The best shape of cluster for the periodic Anderson model on the Union Jack lattice at n = 5/2

Spin-½ electrons move on an infinite two-dimensional lattice with sites A and B in each cell. Each site i also has a second orbital, labelled i′. Each cell's bonds, with the far end's cell offset in brackets, are of two types:
  α (half-diagonals): A–B, B–A(1,0), B–A(0,1), B–A(1,1), with t = 1
  β (sides): A–A(1,0), A–A(0,1), with t = 0.5
Coordination numbers are 8 for A, and 4 for B.

  H = −Σ_bonds t T_ij + Σ_sites [U₂ d_i′ + ε′ n_i′ − v T_ii′],

with T_ij = Σ_σ (c†_iσ c_jσ + h.c.), n_i = n_i↑ + n_i↓ and d_i = n_i↑ n_i↓. Here U₂ = 4, ε′ = −1 and v = 0.75. There are n = 5/2 electrons per site, or 5 per cell, and e is the ground-state energy per site.

Which of these clusters of four sites gives the highest lower bound on e? Sites are named by position, so B10 is site B of cell (1,0).
  (a) A01 B10 A11 B11
  (b) A00 B00 A01 B01
  (c) A00 B00 A01 A10
  (d) B00 A01 B01 A11

Bounds are rounded outwards (lower ones down, upper ones up). Gaps come from the printed numbers.

Averaging a ground state over the lattice's symmetries keeps its energy and gives equivalent terms equal means. So if a cluster operator h has the same total coefficient, for each type of term, as one cell of H − μ Σ (n_i + n_i′), then 2e − 5μ = ⟨h⟩, which is at least the lowest level λ of h over all sectors of particle number and Sᶻ. Each bound has its own best μ, and a cluster's means refer to a mixture of the lowest states of h with the right density. A cell has four α bonds and two β bonds, so with the sites numbered as listed, equal weights are:
cluster | bonds | shape | weight of a bond (α, β) | of a site (A, B)
(a) | α 23 34, β 13 | star | 2, 2 | 1/2, 1/2
(b) | α 12 23 34, β 13 | triangle, one dangling site | 4/3, 2 | 1/2, 1/2
(c) | α 12 23 24, β 13 14 | two triangles | 4/3, 1 | 1/3, 1
(d) | α 12 14 23 34, β 24 | two triangles | 1, 2 | 1/2, 1/2

Upper bounds come from trial states. Uncorrelated sites, filled at random so as to minimize just the on-site terms, have energy about −1.5315. A Hartree–Fock state (local spins up to 0.46 per orbital, a net spin of 0.40 per site) gives e ≤ −2.3609. Separate strips holding 2/3 of the bonds, in matrix-product states of bond dimension 50, give e ≤ −2.2450. A gap is the distance from a lower bound to −2.3609, relative to the energy −1.5315 + 2.3609 = 0.8294 gained over the uncorrelated sites.

Each bound is at its best μ. N lists the particle numbers in one optimal mixture, with uncertified probabilities.
cluster | equal weights | optimized weights | gap | N | seconds
(a) | −4.1302 | −3.7450 | 167% | 9 (0.01), 10 (0.98), 11 (0.01) | 11
(b) | −3.2402 | −2.9984 | 77% | 10 | 26
(c) | −2.9171 | −2.8809 | 63% | 10 (0.95), 11 (0.05) | 9
(d) | −2.8530 | −2.8530 | 59% | 10 | 3

Cluster (d) is best either way. Here a cluster with more bonds always gives the better optimized bound. Reweighting helps (a) most, by 0.3852.

The weights of (a), at μ = 2.3, round to
  h = −0.75 T_33′ − 0.75(T_22′ + T_44′)/2 − 4(T_23 + T_34)/2 − T_13 + 4 d_3′ + 4(d_2′ + d_4′)/2 − 3.3 n_3′ − 3.3(n_2′ + n_4′)/2 + 0.15 n_1 − 2.45 n_3 − 2.3(n_2 + n_4)/2.
With 0, 1, 2, … electrons the lowest levels are about 0.00, −5.04, −10.07, −13.10, −14.95, −16.68, −17.95, −18.83, −18.990, −18.990, −18.990, −18.990, −18.66, −18.23, −17.74, −16.09, −14.40. The proved minimum gives e ≥ [−18.9900 + 2.3 × 5]/2 = −3.7450.

The weights of (c), at μ = 2.32, round to
  h = −0.24 T_11′ − 0.51(T_33′ + T_44′)/2 − 0.75 T_22′ − 1.7 T_12 − 2.3(T_23 + T_24)/2 − (T_13 + T_14)/2 + 1.28 d_1′ + 2.72(d_3′ + d_4′)/2 + 4 d_2′ − 1.08 n_1′ − 2.24(n_3′ + n_4′)/2 − 3.32 n_2′ − 1.07 n_1 − 1.25(n_3 + n_4)/2 − 2.32 n_2.
The levels are about 0.00, −4.60, −9.15, −12.12, −13.35, −14.53, −15.65, −16.39, −16.90, −17.23, −17.362, −17.363, −17.13, −16.82, −16.47, −15.68, −14.56. The proved minimum gives e ≥ [−17.3626 + 2.32 × 5]/2 = −2.8813. A separate certificate, not shown, has less rounded coefficients, and its own minimum over all particle numbers gives −2.8809.

For (d) the weights, at μ = 2.26, round to
  h = −0.75(T_22′ + T_44′)/2 − 0.75(T_11′ + T_33′)/2 − 4(T_12 + T_14 + T_23 + T_34)/4 − T_24 + 4(d_2′ + d_4′)/2 + 4(d_1′ + d_3′)/2 − 3.26(n_2′ + n_4′)/2 − 3.26(n_1′ + n_3′)/2 − 2.26(n_2 + n_4)/2 − 2.26(n_1 + n_3)/2.
The levels are about 0.00, −3.76, −7.51, −9.34, −11.06, −12.77, −14.38, −15.61, −16.48, −16.89, −17.006, −16.89, −16.55, −16.14, −15.60, −14.86, −14.08. The proved minimum gives e ≥ [−17.0060 + 2.26 × 5]/2 = −2.8530.

The gap 0.4921 of (d) splits among the terms of H by the difference of their uncertified means:
term | coefficient per site | mean in the bound | in the best trial state | part of the gap
T_ii′ on A | −0.375 | 1.127 | 0.654 | 0.177
T_ii′ on B | −0.375 | 0.495 | 0.517 | −0.008
T_ij on α bonds | −2 | 0.861 | 0.578 | 0.566
T_ij on β bonds | −0.5 | −0.0005 | −0.013 | 0.006
d_i′ on A | 2 | 0.256 | 0.082 | −0.348
d_i′ on B | 2 | 0.051 | 0.056 | 0.010
n_i′ on A | −0.5 | 1.236 | 1.057 | 0.090
n_i′ on B | −0.5 | 1.038 | 1.040 | −0.001

Two shapes can share H, each adding its own λ. Pairing (d) with (c) gives −2.8456. No other pair was tried.

Result: −2.8456 ≤ e ≤ −2.3609, a gap of 58%. The lower bound comes from pairing (d) with (c), by a separate certificate that is not shown.

With U₂ tripled, the optimized bounds become (a) −3.6207, (b) −2.6544, (c) −2.6530 and (d) −2.6416, so the lead is unchanged.